Building Bazley's bound for ¹A₁g, ³T₁u and ¹T₁u in two electrons on six charges 3/4 (regular octahedron, R = 2.5 bohr)

Two electrons move in the continuum around fixed point charges: X(1) and X(2) are the poles of a regular octahedron with every edge R, and X(3), X(4), X(5) and X(6) go round its equator, where R = 2.5. In atomic units Ĥ = h₁ + h₂ + 1/r₁₂, with h = −∇²/2 − (3/4)/r_X(1) − (3/4)/r_X(2) − (3/4)/r_X(3) − (3/4)/r_X(4) − (3/4)/r_X(5) − (3/4)/r_X(6). Energies omit the Coulomb energy among the centres, 12·(9/16)/2.5 + 3·(9/16)/3.536 ≈ 3.177. The point group is Oh, with X(1) at (0, 1.77, 0) and the others placed by symmetry. In each of the sectors ¹A₁g (totally symmetric), ³T₁u (transforming like z) and ¹T₁u, the levels are E₀ ≤ E₁ ≤ …, with each multiplet counted once. Which configurations carry the lower bound on E₀?

Bounds are rounded outwards (lower ones down, upper ones up). Gaps and percentages come from the printed numbers.

The states of h below −0.45 are counted by the eigenvalues above 1 of its Birman–Schwinger kernel. Expanding that in 1710 Sturmians, with a bound on the rest, shows that eigenvalue number 30 is at most 0.961, so there are only 29: 3×a₁g + 4×t₁u + 2×eg + 2×t₂g + t₂u + a₂u. Gaussian orbitals |i⟩ approximate those, and a₁g + t₂g more, marked °, allow for correlation. Bounds on their residuals prove h ≥ Σ eᵢ|i⟩⟨i| − 0.45(1 − P), where P projects on all 33. These are the main ones used below, with their radius about the centre of charge and their e:

orbital | √⟨r²⟩ | e
1a₁g | 1.74 | −2.0060
1t₁u | 2.22 | −1.5215
1eg | 2.66 | −1.1381
2a₁g | 3.36 | −1.0265
1t₂g | 3.2 | −0.9402
2t₁u | 4.4 | −0.7815
3a₁g | 5.8 | −0.6087
2t₂g | 5.9 | −0.5492
4t₁u | 7.3 | −0.4777
4a₁g° | 4.4 | −0.3457
3t₂g° | 4.6 | −0.2787

Without repulsion a configuration has its bare energy, the sum of its e. A state with an electron outside P is only known to lie above −2.0060 − 0.45 = −2.4560, a ceiling on every bound from these orbitals. Bazley's projection restores part of the repulsion: by Cauchy–Schwarz, 1/r₁₂ is at least the operator that is (Q r₁₂ Q)⁻¹ on a set Q of configurations and 0 elsewhere, so that replacement lowers every level. A bound is set either by an eigenvalue of the matrix inside Q or by something left outside. Q starts from the lowest configuration. Each later step adds the lowest one outside if that holds the bound down, and otherwise the one that gains most at that step. The first few give a certificate: with their bare energies D on a diagonal and a rounded matrix M ≥ Q r₁₂ Q, completing squares in D + M⁻¹ − x leaves as many negative ones as there are eigenvalues below x. That is done with the exact M⁻¹ and shown rounded, without terms under 0.0005, and rounding M and x can leave it a little below the table's row for the same configurations. The conclusions use each table's last row, and not these short certificates.

¹A₁g has 4·5/2 (a₁g⊗a₁g) + 4·5/2 (t₁u⊗t₁u) + 2·3/2 (eg⊗eg) + 3·4/2 (t₂g⊗t₂g) + 1·2/2 (t₂u⊗t₂u) + 1·2/2 (a₂u⊗a₂u) = 31 configurations. From above, 64 correlated Gaussians give −3.5161, which leaves 0.4959 to recover from bare (1a₁g)².

added to Q | its bare energy | bound set by | E₀ ≥ | recovered
(1a₁g)² | −2.0060 − 2.0060 = −4.0120 | Q's matrix | −3.5719 | 88.7%
(1t₁u)² | −1.5215 − 1.5215 = −3.0430 | Q's matrix | −3.5533 | 92.5%
1a₁g 2a₁g | −2.0060 − 1.0265 = −3.0325 | Q's matrix | −3.5423 | 94.7%
1t₁u 2t₁u | −1.5215 − 0.7815 = −2.3030 | Q's matrix | −3.5395 | 95.3%
1a₁g 3a₁g | −2.0060 − 0.6087 = −2.6147 | Q's matrix | −3.5376 | 95.7%
1a₁g 4a₁g° | −2.0060 − 0.3457 = −2.3517 | Q's matrix | −3.5352 | 96.1%
(1eg)² | −1.1381 − 1.1381 = −2.2762 | Q's matrix | −3.5343 | 96.3%
all 31 |  | Q's matrix | −3.5287 | 97.5%

For the first three, with x = −3.545:

rows of M | rows of M⁻¹, to four decimals | diagonal of D + M⁻¹ − x
2.28  −0.66  −0.59 | 0.4859  0.1023  0.0685 | 0.0189
−0.66  2.80  0.50 | 0.1023  0.3882  −0.0389 | 0.8902
−0.59  0.50  3.44 | 0.0685  −0.0389  0.3081 | 0.8206

The quadratic form is about 0.890(v₂ + 0.115v₁ − 0.044v₃)² + 0.819(v₃ + 0.089v₁)² + 0.0007v₁². Outside Q nothing is below 1a₁g 3a₁g at −2.6147, so E₀ ≥ −3.545, against the table's −3.5423.

³T₁u has 4·4 (a₁g⊗t₁u) + 4·2 (t₁u⊗eg) + 4·3 (t₁u⊗t₂g) + 2·1 (eg⊗t₂u) + 3·1 (t₂g⊗t₂u) + 3·1 (t₂g⊗a₂u) = 44 configurations. From above, 64 correlated Gaussians give −3.1673, which leaves 0.3602 to recover from bare 1a₁g 1t₁u.

added to Q | its bare energy | bound set by | E₀ ≥ | recovered
1a₁g 1t₁u | −2.0060 − 1.5215 = −3.5275 | Q's matrix | −3.1946 | 92.4%
1t₁u 2a₁g | −1.5215 − 1.0265 = −2.5480 | Q's matrix | −3.1880 | 94.3%
1t₁u 1eg | −1.5215 − 1.1381 = −2.6596 | Q's matrix | −3.1852 | 95.0%
1t₁u 1t₂g | −1.5215 − 0.9402 = −2.4617 | Q's matrix | −3.1823 | 95.8%
1a₁g 2t₁u | −2.0060 − 0.7815 = −2.7875 | Q's matrix | −3.1799 | 96.5%
1t₁u 3a₁g | −1.5215 − 0.6087 = −2.1302 | Q's matrix | −3.1787 | 96.8%
1t₁u 4a₁g° | −1.5215 − 0.3457 = −1.8672 | Q's matrix | −3.1773 | 97.2%
all 44 |  | Q's matrix | −3.1734 | 98.3%

For the first three, with x = −3.187:

rows of M | rows of M⁻¹, to four decimals | diagonal of D + M⁻¹ − x
3.01  −0.56  −0.39 | 0.3455  0.0481  0.0336 | 0.0050
−0.56  3.88  0.20 | 0.0481  0.2652  −0.0092 | 0.9042
−0.39  0.20  3.72 | 0.0336  −0.0092  0.2728 | 0.8002

The quadratic form is about 0.904(v₂ + 0.053v₁ − 0.010v₃)² + 0.800(v₃ + 0.043v₁)² + 0.0010v₁². Outside Q nothing is below 1a₁g 2t₁u at −2.7875, so E₀ ≥ −3.187, against the table's −3.1852.

¹T₁u has 4·4 (a₁g⊗t₁u) + 4·2 (t₁u⊗eg) + 4·3 (t₁u⊗t₂g) + 2·1 (eg⊗t₂u) + 3·1 (t₂g⊗t₂u) + 3·1 (t₂g⊗a₂u) = 44 configurations. From above, 64 correlated Gaussians give −3.0255, which leaves 0.5020 to recover from bare 1a₁g 1t₁u.

added to Q | its bare energy | bound set by | E₀ ≥ | recovered
1a₁g 1t₁u | −2.0060 − 1.5215 = −3.5275 | Q's matrix | −3.0809 | 89.0%
1t₁u 1eg | −1.5215 − 1.1381 = −2.6596 | Q's matrix | −3.0705 | 91.0%
1t₁u 1t₂g | −1.5215 − 0.9402 = −2.4617 | Q's matrix | −3.0633 | 92.5%
1a₁g 2t₁u | −2.0060 − 0.7815 = −2.7875 | Q's matrix | −3.0570 | 93.7%
1a₁g 4t₁u | −2.0060 − 0.4777 = −2.4837 | Q's matrix | −3.0553 | 94.1%
1t₁u 3t₂g° | −1.5215 − 0.2787 = −1.8002 | Q's matrix | −3.0537 | 94.4%
1t₁u 2t₂g | −1.5215 − 0.5492 = −2.0707 | Q's matrix | −3.0512 | 94.9%
all 44 |  | Q's matrix | −3.0469 | 95.7%

For the first three, with x = −3.066:

rows of M | rows of M⁻¹, to four decimals | diagonal of D + M⁻¹ − x
2.25  −0.51  −0.44 | 0.4756  0.0880  0.0571 | 0.0141
−0.51  2.62  0.21 | 0.0880  0.3999  −0.0136 | 0.8063
−0.44  0.21  3.34 | 0.0571  −0.0136  0.3078 | 0.9121

The quadratic form is about 0.912(v₃ + 0.063v₁ − 0.015v₂)² + 0.806(v₂ + 0.110v₁)² + 0.0007v₁². Outside Q nothing is below 1a₁g 2t₁u at −2.7875, so E₀ ≥ −3.066, against the table's −3.0633.

Taking out of the full Q every configuration with an orbital of one symmetry lowers the bounds by:

orbitals | ¹A₁g | ³T₁u | ¹T₁u
a₁g | 0.4833 (to bare (1a₁g)²) | 0.3541 (to bare 1a₁g 1t₁u) | 0.4806 (to bare 1a₁g 1t₁u)
t₁u | 0.0210 | 0.3541 (to bare 1a₁g 1t₁u) | 0.4806 (to bare 1a₁g 1t₁u)
t₂g | 0.0014 | 0.0043 | 0.0117
eg | 0.0012 | 0.0037 | 0.0107
t₂u | under 0.0001 | 0.0001 | 0.0003
a₂u | under 0.0001 | under 0.0001 | 0.0001

The full bounds took 25 s. In the vector that attains each (uncertified), the slack comes from the projected repulsion and from replacing h by e. Those two parts reach from the unrounded bound up to that vector's own true energy, and so need not add up to the gap to the Gaussians' upper bound. That gap is also given relative to the ionization energy (the ion's ground energy, from a separate trial function, less this level's upper bound: −2.006 + 3.516 = 1.510 for ¹A₁g, −2.006 + 3.167 = 1.161 for ³T₁u, −2.006 + 3.025 = 1.019 for ¹T₁u).

sector | leading weights | true − projected repulsion | ⟨h₁ + h₂⟩ − bare | gap
¹A₁g | (1a₁g)² 0.965, (1t₁u)² 0.018, 1a₁g 2a₁g 0.013 | 0.4654 − 0.4478 = 0.0176 | 0.0004 | 0.0126 (0.83%)
³T₁u | 1a₁g 1t₁u 0.987, 1t₁u 2a₁g 0.0039, 1a₁g 2t₁u 0.0033 | 0.3502 − 0.3428 = 0.0074 | 0.0003 | 0.0061 (0.53%)
¹T₁u | 1a₁g 1t₁u 0.962, 1a₁g 2t₁u 0.015, 1t₁u 1eg 0.013 | 0.4820 − 0.4474 = 0.0346 | 0.0003 | 0.0214 (2.1%)